Power iteration with two-sided bounds for the spin-1/2 XXZ model on a graph of five sites and five bonds

The bonds ⟨ij⟩ are 1–2, 1–3, 2–4, 3–4, 4–5. H = Σ J [SᵢˣSⱼˣ + SᵢʸSⱼʸ + Δ SᵢᶻSⱼᶻ], in the sector whose total Sᶻ is N below its maximum. Enclose the lowest eigenvalue E₀ for
  (a) N = 2; J = 4; Δ = −1/2
  (b) N = 2; J = 4; Δ = 0
  (c) N = 2; J = 8 on 2–4, 3–4 and 4 elsewhere; Δ = −1/2

Bounds are rounded outwards (lower ones down, upper ones up). Percentages come from the rounded numbers as printed.

(a) Turn sites 1 and 4 by π about z, which reverses the sign of the transverse terms (Marshall). No off-diagonal element is positive, so by Perron–Frobenius some ground state is nonnegative and has every symmetry. Up to the site permutation (2 3), the amplitudes (with their weights) are ψ₁ on ↓↓↑↑↑ (2), ψ₂ on ↓↑↑↓↑ (1), ψ₃ on ↓↑↑↑↓ (1), ψ₄ on ↑↓↓↑↑ (1), ψ₅ on ↑↓↑↓↑ (2), ψ₆ on ↑↓↑↑↓ (2), ψ₇ on ↑↑↑↓↓ (1). The weight w counts the configurations that share an amplitude. H is symmetric for the squared norm Σ wψ², and ⟨H⟩ = Σ wψ(Hψ)/Σ wψ². On the amplitudes, H acts as
  (Hψ)₁ = −(1/2)ψ₁ − 2ψ₂ − 2ψ₄
  (Hψ)₂ = −4ψ₁ + (5/2)ψ₂ − 2ψ₃ − 4ψ₅
  (Hψ)₃ = −2ψ₂ + (1/2)ψ₃ − 4ψ₆
  (Hψ)₄ = −4ψ₁ + (3/2)ψ₄ − 4ψ₅
  (Hψ)₅ = −2ψ₂ − 2ψ₄ + (1/2)ψ₅ − 2ψ₆
  (Hψ)₆ = −2ψ₃ − 2ψ₅ + (1/2)ψ₆ − 2ψ₇
  (Hψ)₇ = −4ψ₆ − (1/2)ψ₇

For any positive ψ, E₀ lies between the least and the greatest ratio Hψ/ψ (Collatz–Wielandt), taken entry by entry. A well-chosen constant minus H amplifies the ground state. Apply 5 − H repeatedly, removing common factors. Each row gives valid bounds, rounded outwards, with the first entry that sets each, and the best are kept:
ψ | Hψ | least ratio | greatest ratio
(1, 1, 1, 1, 1, 1, 1) | (−9/2, −15/2, −11/2, −13/2, −11/2, −11/2, −9/2) | −7.5000 (ψ₂) | −4.5000 (ψ₁)
(19, 25, 21, 23, 21, 21, 19) | (−211/2, −279/2, −247/2, −251/2, −255/2, −223/2, −187/2) | −6.0715 (ψ₅) | −4.9210 (ψ₇)
(401, 529, 457, 481, 465, 433, 377) | (−4441/2, −6111/2, −5123/2, −5485/2, −5307/2, −4763/2, −3841/2) | −5.7760 (ψ₂) | −5.0941 (ψ₇)
The last ψ has ⟨H⟩ = −11141111/1991210 ≤ −5.5951.

Hence −5.7760 ≤ E₀ ≤ −5.5951, a gap of 3.6% of the trial energy's depth below the best unsymmetrized configuration (at −1/2). Numerically (uncertified) E₀ ≈ −5.6035, so the lower bound has 95% of the slack.

(b) Now
  (Hψ)₁ = −2ψ₂ − 2ψ₄
  (Hψ)₂ = −4ψ₁ − 2ψ₃ − 4ψ₅
  (Hψ)₃ = −2ψ₂ − 4ψ₆
  (Hψ)₄ = −4ψ₁ − 4ψ₅
  (Hψ)₅ = −2ψ₂ − 2ψ₄ − 2ψ₆
  (Hψ)₆ = −2ψ₃ − 2ψ₅ − 2ψ₇
  (Hψ)₇ = −4ψ₆

Apply 4 − H repeatedly:
ψ | Hψ | least ratio | greatest ratio
(1, 1, 1, 1, 1, 1, 1) | (−4, −10, −6, −8, −6, −6, −4) | −10.0000 (ψ₂) | −4.0000 (ψ₁)
(4, 7, 5, 6, 5, 5, 4) | (−26, −46, −34, −36, −36, −28, −20) | −7.2000 (ψ₅) | −5.0000 (ψ₇)
(21, 37, 27, 30, 28, 24, 18) | (−134, −250, −170, −196, −182, −146, −96) | −6.7568 (ψ₂) | −5.3333 (ψ₇)
(109, 199, 139, 158, 147, 121, 84) | (−714, −1302, −882, −1024, −956, −740, −484) | −6.5505 (ψ₁) | −5.7619 (ψ₇)
The last ψ has ⟨H⟩ = (−155652 − 259098 − 122598 − 161792 − 281064 − 179080 − 40656)/(23762 + 39601 + 19321 + 24964 + 43218 + 29282 + 7056) ≤ −6.4097.

Hence −6.5505 ≤ E₀ ≤ −6.4097, a gap of 2.2% of the trial energy's depth below the best unsymmetrized configuration (at 0). Numerically E₀ ≈ −6.4225, so the lower bound has 91% of the slack.

(c) Now
  (Hψ)₁ = −(1/2)ψ₁ − 4ψ₂ − 2ψ₄
  (Hψ)₂ = −8ψ₁ + (7/2)ψ₂ − 2ψ₃ − 4ψ₅
  (Hψ)₃ = −2ψ₂ − (1/2)ψ₃ − 4ψ₆
  (Hψ)₄ = −4ψ₁ + (5/2)ψ₄ − 8ψ₅
  (Hψ)₅ = −2ψ₂ − 4ψ₄ + (1/2)ψ₅ − 2ψ₆
  (Hψ)₆ = −2ψ₃ − 2ψ₅ + (1/2)ψ₆ − 4ψ₇
  (Hψ)₇ = −8ψ₆ + (1/2)ψ₇

Apply 6 − H repeatedly:
ψ | Hψ | least ratio | greatest ratio
(1, 1, 1, 1, 1, 1, 1) | (−13/2, −21/2, −13/2, −19/2, −15/2, −15/2, −15/2) | −10.5000 (ψ₂) | −6.5000 (ψ₁)
(25, 33, 25, 31, 27, 27, 27) | (−413/2, −485/2, −373/2, −477/2, −461/2, −397/2, −405/2) | −8.5371 (ψ₅) | −7.3484 (ψ₂)
(713, 881, 673, 849, 785, 721, 729) | (−11157/2, −14213/2, −9965/2, −14019/2, −12415/2, −10943/2, −10807/2) | −8.2562 (ψ₄) | −7.4034 (ψ₃)
The last ψ has ⟨H⟩ = −45094885/5770202 ≤ −7.8151.

Hence −8.2562 ≤ E₀ ≤ −7.8151, a gap of 6.0% of the trial energy's depth below the best unsymmetrized configuration (at −1/2). Numerically E₀ ≈ −7.8386, so the lower bound has 95% of the slack.